Twelve bosons on Haldane's sphere at 2l = 9 with gate-screened repulsion

N = 12 bosons share the 10 orbitals of one Landau level on a sphere, a finite shell with l = 9/2. That is one flux quantum below the value 2l = N − 2 of the Moore–Read ν = 1 state. With n_m the number of pairs of angular momentum 2l − m (m even), and Haldane's pseudopotentials V_m as coefficients,
H = 0.8777 n₀ + 0.2905 n₂ + 0.2053 n₄ + 0.172 n₆ + 0.1579 n₈.
These are the rounded values for 1/r − 1/√(r² + 100) (in units of e²/εℓ) in the n = 0 Landau level, with r the chord in magnetic lengths ℓ and radius √(9/2). There is no neutralizing background. Bound the ground-state energy E.

Bounds are rounded outwards (lower ones down, upper ones up), and the certificate's constant down. Gaps come from the printed numbers.

The 5 numbers n_m ≥ 0 sum to 66. Spread evenly over the pair states they give 29.96, the mean energy of all 293,930 states. The occupations 3000070002 of the L_z orbitals give E ≤ 24.22. An unrestricted condensate (80 ms) gives E ≤ 25.38. The best vector in 8,150 occupation states (0.4 s) gives E ≤ 21.88. Gaps to the best upper bound are given as shares of the 8.08 gained below that mean.

Minimizing ⟨H⟩ over mean n_m, under conditions that every state obeys, bounds E from below. The rank-k density multipole has the square G_k = 12 + 2 Σ R_k(m) n_m ≥ 0, where the 6j symbol in R_k(m) = 10(−1)^m{9/2 9/2 9−m; 9/2 9/2 k} makes it a polynomial in x = (9 − m)(10 − m)/49.5 − 1: R₁ = x, R₂ = (99 x² + 2 x − 33)/64.
With G₁ alone, the minimum 16.79 has n₂ = 495/13 and n₄ = 363/13, where R₁ ≈ 0.131, −0.394 and G₁ = 0. Dually, with rounded multipliers, every V_m ≥ 0.2691 + 0.1622 R₁, and Σ R_k n_m ≥ −6, so E ≥ 66·0.2691 − 6·0.1622 ≥ 16.78.
With G₁ and G₂ alone, the minimum 19.43 has n₀ = 69/17, n₂ = 781/17 and n₈ = 16, where R₂ ≈ 0.545, −0.485, 0.879 and G₁ = G₂ = 0. Dually, again with rounded multipliers, every V_m ≥ 0.3600 + 0.4549 R₁ + 0.2667 R₂, so E ≥ 66·0.3600 − 6·0.7216 ≥ 19.43.
With G₁, …, G₃ alone, the minimum 20.79 has n₀ ≈ 7.19, n₂ = 627/17, n₆ ≈ 21.32 and n₈ = 0.6, where R₃ ≈ 0.294, −0.261, 0.092, −0.758 and G₁ = G₂ = G₃ = 0.
Each row gives the bound, and the multipole that its minimum violates most, both from unrounded n_m.
conditions | E ≥ | gap | worst multipole | time
G_k, k ≤ 1 | 16.79 | 63% | G₂ = −41 | <1 ms
G_k, k ≤ 2 | 19.43 | 30% | G₃ = −34 | <1 ms
G_k, k ≤ 3 | 20.79 | 13% | all ≥ 0 | <1 ms
Onsager's choice, subtracting the potential's own multipole expansion, gives 19.60 (gap 28%).

A rounded certificate for the full linear program subtracts
0.203 G₁ + 0.128 G₂ + 0.04 G₃
from H, leaving the constant −4.4520 and pair energies ≥ 0.3821. So E ≥ 66·0.3821 − 4.4520 ≥ 20.76. The best trial state's excess of 1.12 over that sits, by unrounded values, in G₂ (37%), G₃ (35%), n₄ (23%) and G₁ (4%), with the other 1% in smaller terms. The unrounded certificate, which isn't printed, proves the stronger 20.79.

In all, 20.79 ≤ E ≤ 21.88, with the lower bound from the unrounded certificate.

The mean n_m at each optimum, and the structure factor from all the unrounded n_m (uncertified):
m | x | spread evenly | linear program | best trial
0 | 0.82 | 22.80 | 7.19 | 9.64
2 | 0.13 | 18.00 | 36.88 | 28.49
4 | −0.39 | 13.20 | 0 | 12.25
6 | −0.76 | 8.40 | 21.32 | 11.43
8 | −0.96 | 3.60 | 0.60 | 4.19
G_k/12 for k = 1, …, 9, linear program: 0, 0, 0, 1.36, 5.31, 2.13, 0.73, 2.82, 2.14.
Best trial: 0.02, 0.26, 0.80, 2.03, 2.93, 2.38, 1.99, 2.20, 2.23.

Adding ⟨H⟩ ≤ 21.88 and extremizing each quantity proves that every ground state has 7.19 ≤ ⟨n₀⟩ ≤ 9.94, 23.83 ≤ ⟨n₂⟩ ≤ 37.34, 8.27 ≤ ⟨G₅⟩ ≤ 64.62 and G₁ ≤ 5.37. As L(L + 1) = 24.75 G₁, its angular momentum is L ≤ 11, out of a possible 54.